Weighted Anderson clusters for a spin-½ Heisenberg strip with three sites, one square and one pentagon per cell

Each cell n ∈ ℤ has spins aₙ, bₙ and cₙ of length ½ (ħ = 1), and

H = Σₙ [0.75 aₙ·bₙ + aₙ·bₙ₊₁ + bₙ·aₙ₊₁ + bₙ·cₙ₊₁ + cₙ·aₙ₊₂].

Bound the ground-state energy per cell, e, by sharing each coupling among its copies in a finite cluster, equally and then optimally.

Gaps come from the printed, rounded bounds.

If the translates of K add up to H, then e is at least K's lowest level. All bounds are verified and rounded outwards. On the consecutive sites a₁, b₁, c₁, a₂, b₂, c₂, a₃ (written a₁…a₃), equal shares give

K = (3/8) (a₁·b₁ + a₂·b₂) + a₁·b₂ + (1/2) (b₁·a₂ + b₂·a₃) + b₁·c₂ + c₁·a₃.

The sectors of K begin at −2.3942 for total spin ½ (14 multiplets), −1.551 for 3/2 (14), −0.321 for 5/2 (6) and 1.1875 for 7/2 (1). So e ≥ −2.395.

On b₁…a₄, equal shares give

K = (3/8) (a₂·b₂ + a₃·b₃) + a₂·b₃ + (1/3) (b₁·a₂ + b₂·a₃ + b₃·a₄) + (1/2) (b₁·c₂ + b₂·c₃ + c₁·a₃ + c₂·a₄).

The sectors of K begin at −2.0934 for total spin ½ (42 multiplets), −1.741 for 3/2 (48), −1.006 for 5/2 (27), −0.251 for 7/2 (8) and 1.1875 for 9/2 (1). So e ≥ −2.094.

The lowest multiplet has ⟨b₁·a₂⟩ = −0.06, ⟨b₂·a₃⟩ = −0.18 and ⟨b₃·a₄⟩ = −0.06; ⟨b₁·c₂⟩ = −0.49 and ⟨b₂·c₃⟩ = −0.69; ⟨c₁·a₃⟩ = −0.69 and ⟨c₂·a₄⟩ = −0.49. To first order, moving part of a positive coupling to a copy with a higher mean raises the level. Optimizing and rounding gives

K = 0.375 a₂·b₂ + 0.375 a₃·b₃ + a₂·b₃ + 0.6 b₁·a₂ − 0.2 b₂·a₃ + 0.6 b₃·a₄ + b₁·c₂ + c₂·a₄.

The sectors of K begin at −1.8983 for total spin ½, −1.8983 for 3/2, −1.866 for 5/2, −0.462 for 7/2 and 1.1875 for 9/2. So e ≥ −1.899. These shares leave c₁ and c₃ out altogether. This cluster's −1.884 in the table below uses the shares before rounding.

Matrix-product states of bond dimension χ give e ≤ −0.978 (χ = 2), −1.140 (χ = 4), −1.322 (χ = 8), −1.449 (χ = 16), −1.494 (χ = 32) and −1.504 (χ = 48). For 10 of the 22 clusters tried, picked by their results, the table has the lower bound with equal shares, that level's total spin, and the bound with optimized shares. A gap is the distance to −1.504 as a fraction of |e| ≈ 1.504.

cluster | spins | states | equal shares | total spin | gap | optimized | gap | time
a₁…a₃ | 7 | 128 | −2.395 | ½ | 59% | −2.374 | 58% | 0.03 s
b₁…c₃ | 8 | 256 | −2.366 | 0 | 57% | −2.360 | 57% | 0.06 s
b₁…a₄ | 9 | 512 | −2.094 | ½ | 39% | −1.884 | 25% | 0.07 s
a₁…a₄ | 10 | 1024 | −1.947 | 0 | 29% | −1.829 | 22% | 0.2 s
b₁…b₄ | 10 | 1024 | −1.947 | 0 | 29% | −1.829 | 22% | 0.2 s
c₁…c₄ | 10 | 1024 | −1.967 | 0 | 31% | −1.872 | 24% | 0.2 s
b₁…c₄ | 11 | 2048 | −1.833 | ½ | 22% | −1.735 | 15% | 0.2 s
a₁…c₄ | 12 | 4096 | −1.834 | 0 | 22% | −1.721 | 14% | 0.4 s
a₁…a₅ | 13 | 8192 | −1.785 | ½ | 19% | −1.694 | 13% | 0.8 s
b₁…c₅ | 14 | 16384 | −1.783 | 0 | 19% | −1.679 | 12% | 2 s

So −1.679 ≤ e ≤ −1.504. The lower bound comes from the row b₁…c₅, whose shares are listed below. Optimized, b₁…c₄ already beats the −1.783 of 14 spins with equal shares. On b₁…c₄ optimizing gains 0.098. With the rest kept equal, reweighting aₙ·bₙ alone recovers 3% of the unrounded gain; aₙ·bₙ₊₁, bₙ·aₙ₊₁, bₙ·cₙ₊₁ and cₙ·aₙ₊₂ alone, 57% (separate gains need not add up).

On b₁…c₅, the rounded shares below, listed from left to right, prove e ≥ −1.679. At the optimum, some state of the lowest level gives all copies of a term one mean. The means are uncertified.

term | copies' means at equal shares | new shares | common mean at the optimum | trial state
aₙ·bₙ | −0.43, −0.17, −0.17, −0.27 | 0, 0.31, 0.37, 0.07 | −0.268 | −0.292
aₙ·bₙ₊₁ | −0.32, −0.21, −0.55 | 0.25, 0.55, 0.2 | −0.379 | −0.280
bₙ·aₙ₊₁ | −0.34, −0.20, −0.09, −0.20 | 0.11, 0.27, 0.33, 0.29 | −0.198 | −0.196
bₙ·cₙ₊₁ | −0.50, −0.32, −0.60, −0.62 | 0.26, 0.28, 0.21, 0.25 | −0.448 | −0.405
cₙ·aₙ₊₂ | −0.62, −0.36, −0.55 | 0.24, 0.47, 0.29 | −0.453 | −0.405

Periodic rings have the uncertified energies per cell −1.3150 for 3 cells (above [−1.679, −1.504]), −1.3243 for 4 (above) and −1.4164 for 5 (above).

With coupling J on aₙ·bₙ₊₁, bₙ·aₙ₊₁, bₙ·cₙ₊₁ and cₙ·aₙ₊₂, the cluster b₁…a₄ has these rounded best shares. The upper bounds use χ ≤ 16.

J | equal-share bound | shares of aₙ·bₙ | bₙ·aₙ₊₁ | bₙ·cₙ₊₁ | cₙ·aₙ₊₂ | e ≥ | e ≤
0.25 | −0.758 | 0.375, 0.375 | 0.1, 0.05, 0.1 | 0.05, 0.2 | 0.2, 0.05 | −0.737 | −0.649
0.5 | −1.137 | 0.375, 0.375 | 0.3, −0.1, 0.3 | 0.35, 0.15 | 0.15, 0.35 | −1.104 | −0.875
1.5 | −3.097 | 0.375, 0.375 | 0.8, −0.1, 0.8 | 1.5, 0 | 0, 1.5 | −2.744 | −2.066
2 | −4.109 | 0.375, 0.375 | 1, 0, 1 | 2, 0 | 0, 2 | −3.634 | −2.693